The size of the ground state of a sum of inverse powers, from energies alone

In the continuum in three dimensions, H = −∇² + V(r) (ħ = 1, mass ½), with V(r) = −2/r − 3/r^(3/2). Without its wavefunction, bound the ground state's kinetic energy ⟨T⟩, ⟨r²⟩, ⟨1/r⟩, the probability P of r < 0.1, and the polarizability α, defined by the second-order shift −½αF² under a potential Fz. Each gap is relative to the middle of its interval.

Bounds are rounded outwards (lower ones down, upper ones up), and the least transition energy Δ is rounded down. Gaps and other percentages come from the printed numbers.

Validated node counts give −42.6313 < E < −42.6312 for the ground state, and put the lowest p level above −1.4445. So every dipole transition costs at least Δ = 41.1867. The Thomas–Reiche–Kuhn sum Σ(Eₙ − E)|⟨n|z|0⟩|² = 1 then gives ⟨r²⟩ ≤ 3/Δ ≤ 0.072840 and ⟨T⟩ ≥ 3Δ/4 ≥ 30.890 (Bertlmann–Martin).

For any f, the ground-state energy E(δ) of H + δf is concave in δ, with slope ⟨f⟩ at 0. So ⟨f⟩ lies between (E(δ) − E)/δ and (E − E(−δ))/δ, which need only lower bounds on E(±δ) and the upper bound on E. A numerical wavefunction was used to choose the size of δ, but any δ gives valid bounds.

For f = T, which changes the mass:
δ | E(δ) above | lower | E(−δ) above | upper | gap
0.05 | −37.707 | 98 | −48.546 | 119 | 19%
0.01 | −41.5746 | 105.6 | −43.7274 | 109.7 | 3.8%
0.002 | −42.4169 | 107.15 | −42.8473 | 108.05 | 0.84%

For f = r², H − δf is unbounded below, which gives no upper bound:
δ | E(δ) above | lower
100 | −39.1858 | 0.0344
20 | −41.8833 | 0.0373
4 | −42.4783 | 0.03822

For f = 1/r:
δ | E(δ) above | lower | E(−δ) above | upper | gap
0.5 | −37.6733 | 9.91 | −47.8135 | 10.37 | 4.5%
0.1 | −41.6216 | 10.096 | −43.6499 | 10.187 | 0.90%
0.02 | −42.4287 | 10.125 | −42.8343 | 10.155 | 0.30%

For P, f is 1 inside r = 0.1 and 0 outside:
δ | E(δ) above | lower | E(−δ) above | upper | gap
20 | −36.7779 | 0.292 | −49.3493 | 0.336 | 14%
4 | −41.3916 | 0.3099 | −43.9057 | 0.3187 | 2.8%
0.8 | −42.3806 | 0.3132 | −42.8834 | 0.3153 | 0.67%

From ⟨T⟩ ≤ 108.05, Heisenberg's inequality gives ⟨r²⟩ ≥ 2.25/⟨T⟩ ≥ 0.020823, and its Coulomb version gives ⟨1/r⟩ ≤ √⟨T⟩ ≤ 10.395. The first is exact for a Gaussian and the second for an exponential. At the uncertified true values, ⟨T⟩ ≈ 107.61, ⟨r²⟩ ≈ 0.038498 and ⟨1/r⟩ ≈ 10.142, these two inequalities miss by 46% and 2.3%, while the sum rule misses ⟨r²⟩ by 89% and ⟨T⟩ by 71%.

Altogether 0.03822 ≤ ⟨r²⟩ ≤ 0.07284. Since α = 2Σ|⟨n|z|0⟩|²/(Eₙ − E), Cauchy–Schwarz with the sum rule gives α ≥ ⟨r²⟩²/4.5 ≥ 0.00032 (Kirkwood), and replacing each denominator by Δ gives α ≤ 2⟨r²⟩/(3Δ) ≤ 0.00118.

The same steps for other parameters, each with its own small δ:
- V = −2/r − 0.25/r^(3/2) has Δ = 1.0907 and 0.8180 ≤ ⟨T⟩ ≤ 1.612, so 1.395 ≤ ⟨r²⟩ ≤ 2.751, which miss the uncertified 1.9664 by 29% and 40%. Concavity gives ⟨r²⟩ ≥ 1.947, so 0.842 ≤ α ≤ 1.69.
- V = −2/r − 1/r^(3/2) has Δ = 3.356 and 2.517 ≤ ⟨T⟩ ≤ 6.424, so 0.3502 ≤ ⟨r²⟩ ≤ 0.894, which miss the uncertified 0.56138 by 38% and 59%. Concavity gives ⟨r²⟩ ≥ 0.5556, so 0.0685 ≤ α ≤ 0.178.